Sturmian bounds for H₈⁷⁺ as a piece of the face-centred cubic lattice

Nuclei 1–8, each of charge 1, are fixed at (0,0,1), (0,1,0), (1,0,0), (1,2,0), (2,0,1), (2,2,1), (3,1,1) and (3,2,0), in units of 1.2/√2. An electron in ℝ³, at distances r₁, …, r₈ from them, has H = −½Δ − 1/r₁ − … − 1/r₈ in atomic units. We enclose its ground energy E.

Bounds are rounded outwards (lower ones down, upper ones up), and the ratios Mv/v up for E's lower bound and down for its upper one. Gaps and percentages of −E come from the printed bounds.

The point group Ci makes the sites within {1,8}, {2,7}, {3,6} and {4,5} equivalent. The table gives the distances Rᵢⱼ, the potential of the other charges Zⱼ, and ⟨H⟩ (rounded up) in each nucleus's own 1s orbital. Distances, overlaps and matrices are shown rounded, but used unrounded.
site | to 1 | to 2 | to 3 | to 4 | to 5 | to 6 | to 7 | to 8 | Σ Zⱼ/Rᵢⱼ | 1s energy
1 | 0 | 1.2 | 1.2 | 2.08 | 1.70 | 2.4 | 2.68 | 3.17 | 3.84 | −3.91
2 | 1.2 | 0 | 1.2 | 1.2 | 2.08 | 2.08 | 2.68 | 2.68 | 4.21 | −4.14
3 | 1.2 | 1.2 | 0 | 1.70 | 1.2 | 2.08 | 2.08 | 2.4 | 4.47 | −4.35
4 | 2.08 | 1.2 | 1.70 | 0 | 2.08 | 1.2 | 2.08 | 1.70 | 4.29 | −4.27
Site 3 gives E ≤ −4.35, and merging all 8 units of charge gives E ≥ −32.

In the inner product of −½Δ + k²/2, k/rᵢ = Σₙ Pᵢₙ/n, where Pᵢₙ projects on the n² Sturmians of shell n about site i (hydrogen orbitals, all with exponent k). So H ≥ −k²/2 exactly when K = Σ ZᵢPᵢₙ/n is at most k (Birman–Schwinger). Past shell N, replacing 1/n by 1/(N+1) raises K and gives a lower bound on E, while replacing it by 0 gives an upper bound. As Σₙ Pᵢₙ = 1, either leaves a finite matrix.

For N = 1, K ≤ 4 + ½Σ ZᵢPᵢ₁, and that sum's nonzero eigenvalues are those of Mᵢⱼ = S(Rᵢⱼ)Zⱼ, with the overlap S(R) = (1+kR)e^(−kR). For a positive v, the top one lies between the least and greatest (Mv)ᵢ/vᵢ (Collatz–Wielandt). At k = 4.6, S(1.2) = 0.026, S(1.70) = 0.0036, S(2.08) = 0.00074 and the rest are under 0.0005. Here are M, with its columns summed over equivalent sites, and a v:
M | 1,8 | 2,7 | 3,6 | 4,5 | v | Mv/v
1 | 1.000 | 0.026 | 0.026 | 0.004 | 1 | 1.057
2 | 0.026 | 1.000 | 0.027 | 0.027 | 1 | 1.080
3 | 0.026 | 0.027 | 1.001 | 0.030 | 1 | 1.084
4 | 0.004 | 0.027 | 0.030 | 1.001 | 1 | 1.062
So K ≤ 4 + 1.084/2 ≤ 4.6, and E ≥ −10.58.
For the upper bound, K ≥ Σ ZᵢPᵢ₁. At k = 2.05, S(1.2) = 0.296, S(1.70) = 0.138, S(2.08) = 0.074, S(2.4) = 0.043, S(2.68) = 0.027 and S(3.17) = 0.011. Here are M, with its columns summed over equivalent sites, and a v:
M | 1,8 | 2,7 | 3,6 | 4,5 | v | Mv/v
1 | 1.011 | 0.322 | 0.339 | 0.212 | 7 | 2.057
2 | 0.322 | 1.027 | 0.370 | 0.370 | 8 | 2.094
3 | 0.339 | 0.370 | 1.074 | 0.434 | 9 | 2.052
4 | 0.212 | 0.370 | 0.434 | 1.074 | 8 | 2.117
So K reaches 2.052 ≥ 2.05, and E ≤ −2.10125.

More shells, with k tuned, give these bounds in interval arithmetic. Only functions invariant under Ci are needed, as the ground state is positive.
N | functions | tail 8/(N+1) | lower | upper | gap/(−E) | time
1 | 4 | 4 | −10.3 | −2.1 | 153% | 30 ms
2 | 20 | 8/3 | −6.39 | −3.46 | 54% | 20 ms
3 | 56 | 2 | −5.60 | −4.52 | 20% | 20 ms
4 | 120 | 8/5 | −5.44 | −5.10 | 6.3% | 40 ms
6 | 364 | 8/7 | −5.394 | −5.350 | 0.82% | 0.2 s
8 | 816 | 8/9 | −5.387 | −5.371 | 0.30% | 1.0 s
10 | 1540 | 8/11 | −5.3841 | −5.3764 | 0.14% | 3.3 s
From N = 6 to 10 the gap falls like N^−3.4. The upper bound passes site 3's −4.35 by N = 3. An uncertified Ritz calculation in 380 Gaussians gives −5.3812.

A cut only misprices the weight beyond it. Here, uncertified, are the N = 10 trial state's weights ⟨Pᵢₙ⟩ in percent, the Gaussians' ⟨1/rᵢ⟩ = −∂E/∂Zᵢ, and the same derivative of the N = 2 lower bound.
site | n=1 | 2 | 3 | 4 | 5 | n>5 | ⟨1/rᵢ⟩ | at N=2
1 | 5.0 | 16.6 | 29.3 | 26.3 | 14.0 | 8.8 | 0.658 | 1.16
2 | 9.6 | 23.3 | 30.2 | 21.6 | 10.1 | 5.2 | 0.770 | 1.27
3 | 16.0 | 30.2 | 29.2 | 16.4 | 5.9 | 2.3 | 0.906 | 1.34
4 | 13.1 | 28.9 | 33.5 | 18.6 | 4.0 | 1.9 | 0.866 | 1.22
So ⟨−½Δ⟩ ≈ −5.381 + 2×0.658 + 2×0.770 + 2×0.906 + 2×0.866 ≈ 1.0. Cutting only some sites from 8 shells to 2 drops the lower bound from −5.387 to −5.631 for {1,8} (4.5% of −E), −5.567 for {2,7} (3.3%), −5.505 for {3,6} (2.2%) and −5.500 for {4,5} (2.1%).

Taking one nucleus away, with the others fixed, releases its repulsion less the rise in E:
removed | N | new E | repulsion lost | net energy released
1 | 7 | [−4.816, −4.796] | [3.8413, 3.8414] | [3.253, 3.281]
2 | 7 | [−4.745, −4.723] | [4.2076, 4.2077] | [3.546, 3.577]
3 | 7 | [−4.649, −4.625] | [4.4681, 4.4682] | [3.709, 3.741]
4 | 7 | [−4.641, −4.617] | [4.2885, 4.2886] | [3.521, 3.554]
Losing nucleus 3 provably releases most among these.